Jaynes–Cummings–Hubbard model on the strained honeycomb lattice at filling 1

Each site of the infinite strained honeycomb lattice (zigzag chains, joined by vertical bonds) holds any number of photons a, and one two-level atom with lowering operator σ, so that n = a†a + σ†σ counts excitations. A site has 2 zigzag bonds and 1 vertical bond.
H = −Σ_zigzag K_ij − ¼ Σ_vertical K_ij + Σ u_i, with K_ij = a_i†a_j + h.c. and u = −6σ†σ − 6(a†σ + σ†a).
Bound e, the lowest energy per site at mean density ⟨n⟩ = 1.

Bounds and percentage ranges are rounded outwards (lower ends down, upper ends up), and the tail's coefficients down. Gaps and other percentages come from the printed numbers.

Anderson's bound writes H as a sum of overlapping cluster Hamiltonians h, each at least its lowest level. A chemical potential handles the density: replacing u by v = u + 5.1n shifts e by 5.1. Each h conserves N = Σ n, so small N can be diagonalized (levels at or near the minimum are rounded down, to certified floors). For the tail of large N, h is bounded by a sum of one-site floors, since ±K_ij ≤ n_i + n_j, and a tangent to the lower polariton, −3 − √(9 + 36n), gives u ≥ −625/76 − (36/19)n.
A zigzag bond has h = −K₁₂ + (4/9)(v₁ + v₂). On |σ, σ⟩, |a, σ⟩, |a, a⟩, |aσ, 0⟩, |a², 0⟩ (symmetrized) it is [−0.8, −(8/3)√2, 0, 0, 0; −(8/3)√2, 28/15, −(8/3)√2, −1, 0; 0, −(8/3)√2, 68/15, 0, −2; 0, −1, 0, 28/15, −(8/3)√2; 0, 0, −2, −(8/3)√2, 68/15]. For N = 0…7 the lowest levels are 0, −2.361, −4.3089, −4.286, −4.052, −3.69, −3.237, −2.718. For whole n the floor is (121/285)n − 625/171 ≥ 0.42n − 625/171 on each end, so h ≥ 0.42N − 7.31, which is at least −3.95 from N = 8 on.
A vertical bond has 1/4 times the h of a zigzag bond.
So e ≥ −5.1 − 4.3089 + 1/2 × (−1.0773) ≥ −9.948.

Trial states bound e from above. The best Gutzwiller product of one-site states that was found has n = 1. On-site energy −9.708 and hopping 0 give e ≤ −9.708. Products of clusters of 2 sites, holding 1/2 of the zigzag bonds, give −9.755. Those of 4 sites, holding 3/4 of the zigzag bonds, give −9.781. A pair gas starts from n = 1 everywhere, each site in its lowest state, with energy −9.708. Exciting a bond to the normalized first-order correction to its two sites costs Δ = 7.433, with matrix element τ = 0.8378 and 0.2094 on zigzag and vertical bonds. Let ψ be the square root of a distribution that excites disjoint bonds with weight y² each, y = 0.11 and 0.027. As ψ ≥ 0 and no off-diagonal element of H is positive, other hops can be dropped, and a bond that is excited with probability w adds at most w(Δ − 2τ/y). The monomer–dimer recursion gives w ≥ 0.01166 and 0.0006948. With 1 and 1/2 bonds per site that adds at most −0.093, so e ≤ −9.801.

In the table, a cluster's bonds first have equal weights within a class, each with its share of its ends. Then each u, n and bond gets its own weight. The chemical potential is optimized for every entry. Sectors up to the listed N (lower for a row's smaller clusters) are certified one by one, on symmetric states, which hold the lowest level by Perron–Frobenius. A star is all the bonds at one site. An asterisk means that the tail's floor is reached, so a higher N could do better. Gaps from the reweighted bounds to −9.801 are relative to T = 0.183, the size of the retained hopping energy in the pair gas.
clusters | sites | N ≤ | states in the largest sector | e ≥ (equal) | e ≥ (reweighted) | gap | seconds
bonds | 2, 2 | 18 | 37 | −9.948 | −9.948 | 80% | 0.2
pairs of adjacent bonds of one class + vertical bonds | 3, 2 | 13 | 352 | −9.888 | −9.875 | 40% | 0.7
stars | 4 | 34 | 53653 | −9.857* | −9.843* | 23% | 38

For the stars, leaving the weights of n or of u unoptimized gives −9.852 or −9.857. With all weights free, also making equivalent sites agree on every P(n) up to n = 4 gives −9.837. Thus −9.837 ≤ e ≤ −9.801, and the Gutzwiller bound is too high by 50% to 71% of T.

With the hopping scaled by s, using reweighted pairs of adjacent bonds of one class + vertical bonds:
s | e ≥ | Gutzwiller e ≤
1/4 | −9.718 | −9.708
1/2 | −9.746 (limited by the tail) | −9.708
3/4 | −9.797 (limited by the tail) | −9.708
5/4 | −9.984 | −9.709
3/2 | −10.125 | −9.786
2 | −10.510 | −10.161
As e is concave in s, the true hopping energy at s = 1 is at least (−10.125 + 9.801)/0.5 = −0.648 and at most (−9.801 + 9.718)/0.75 < −0.110.